Umbrella motion of 5-aminothiazole

Let x measure the pyramidal distortion at the N of NH₂ in 5-aminothiazole (SMILES Nc1cncs1), as mass-weighted distance from planarity along a relaxed path, in units of 0.87 √u Å. In cm⁻¹, on the whole line,

H = −22.3 d²/dx² + V, V = −2399.3x² + 1977.4x⁴.

V was fitted to MP2/def2-TZVP energies for |x| ≤ 1.0 (rms error 10 cm⁻¹); the rounded numbers define H. Bound the lowest even and odd levels, E₀ and E₁, and their difference δ. All claims are about this model, not about experiment.

Bounds, including derived ones and any figure marked "at most", are rounded outwards (lower ones down, upper ones up). Widths, ratios and the percentage come from the printed numbers.

V has minima of −727.8 at x = ±0.779, with harmonic quantum 654.2. A tangent to V as a function of x² is an oscillator that lies under it:

V ≈ −737 + 15.1054x² + 1977.4(x² − 0.6105)².

Dropping the last term gives E₀ ≥ −719, from −737.0 + √(22.3·15.1054). That falls short of the best upper bound below by 97% of the zero-point energy, 300.6. The tangent at x² = 0.64 gives E₁ ≥ −648, from −809.9 + 3√(22.3·131.772).

Bazley and Fox keep part of what was dropped: R² ≥ RPR for any projector P. For that take

V = −3875.704 + 3137.42x² + 1977.4(x² − 1.4)².

Its oscillator has states |n⟩ at −3875.704 + 264.508(2n + 1), and R = x² − 1.4 has ⟨n|R|n⟩ = 0.04215(2n + 1) − 1.4 and ⟨n + 2|R|n⟩ = 0.04215√((n + 1)(n + 2)). The rest of V is 1977.4R². With P on the first N states of a given parity, only finitely many levels move. For N = 1, R|0⟩ = −1.358|0⟩ + 0.05961|2⟩, so the even block is

[34.63, −160.06; −160.06, −2546.14],

with lowest eigenvalue at least −2557; the first unmoved even level is −1495. The smaller of the two bounds E₀, and is still below the tangent bound. Upper ends in the table are Ritz values in the same N + 1 states.

N | E₀ | E₁ | δ | width/final δ | time
1 | [−2557, −158] | [−2035, −200] | [−1877, 2357] | 450 | 7 ms
2 | [−1521, −326] | [−1025, −367] | [−699, 1154] | 200 | 8 ms
4 | [−432.9, −426.9] | [−424.1, −417.4] | [2, 16] | 1.5 | 8 ms
6 | [−427.211, −427.151] | [−417.808, −417.762] | [9.34, 9.45] | 0.012 | 10 ms
8 | [−427.1599, −427.1586] | [−417.76774, −417.76694] | [9.3908, 9.3930] | 0.00023 | 10 ms
10 | [−427.158761, −427.158742] | [−417.767072, −417.767044] | [9.391670, 9.391717] | 5.0×10⁻⁶ | 10 ms

The two brackets separate at N = 4. At N = 4 the lower bound on E₀ is off by at most 5.8 and the upper one by at most 0.26. The last row also gives E₂ in [10.52944, 10.52961] and E₃ in [169.18148, 169.18161]. Since E₀ < V(0) = 0, the ground state of 5-aminothiazole dips at planarity; the higher eigenvalues of the last row's matrices show that exactly 2 levels lie below the barrier. The splitting is 281.55 to 281.56 GHz. E₃ − E₂ is 17 times δ. The semiclassical estimate 654.2·exp(−2.902)/√(eπ) = 12.3, with the barrier integral at the harmonic level, is 1.31 times δ.

With the same V and other masses, and R chosen afresh for each:

change | kinetic coefficient | N | E₀ | δ | lower end/9.391670
D for H on the N of NH₂ | 12.5 | 12 | [−495.067, −495.066] | [1.1883, 1.1884] | 0.127
T for H on the N of NH₂ | 9.08 | 12 | [−527.445, −527.444] | [0.28518, 0.28520] | 0.0304

Gaps and ratios use the printed bounds unless stated. Intermediate decimals and uncertified values are each rounded from full precision. The final bounds are the row N = 10, and the worked block is the row N = 1.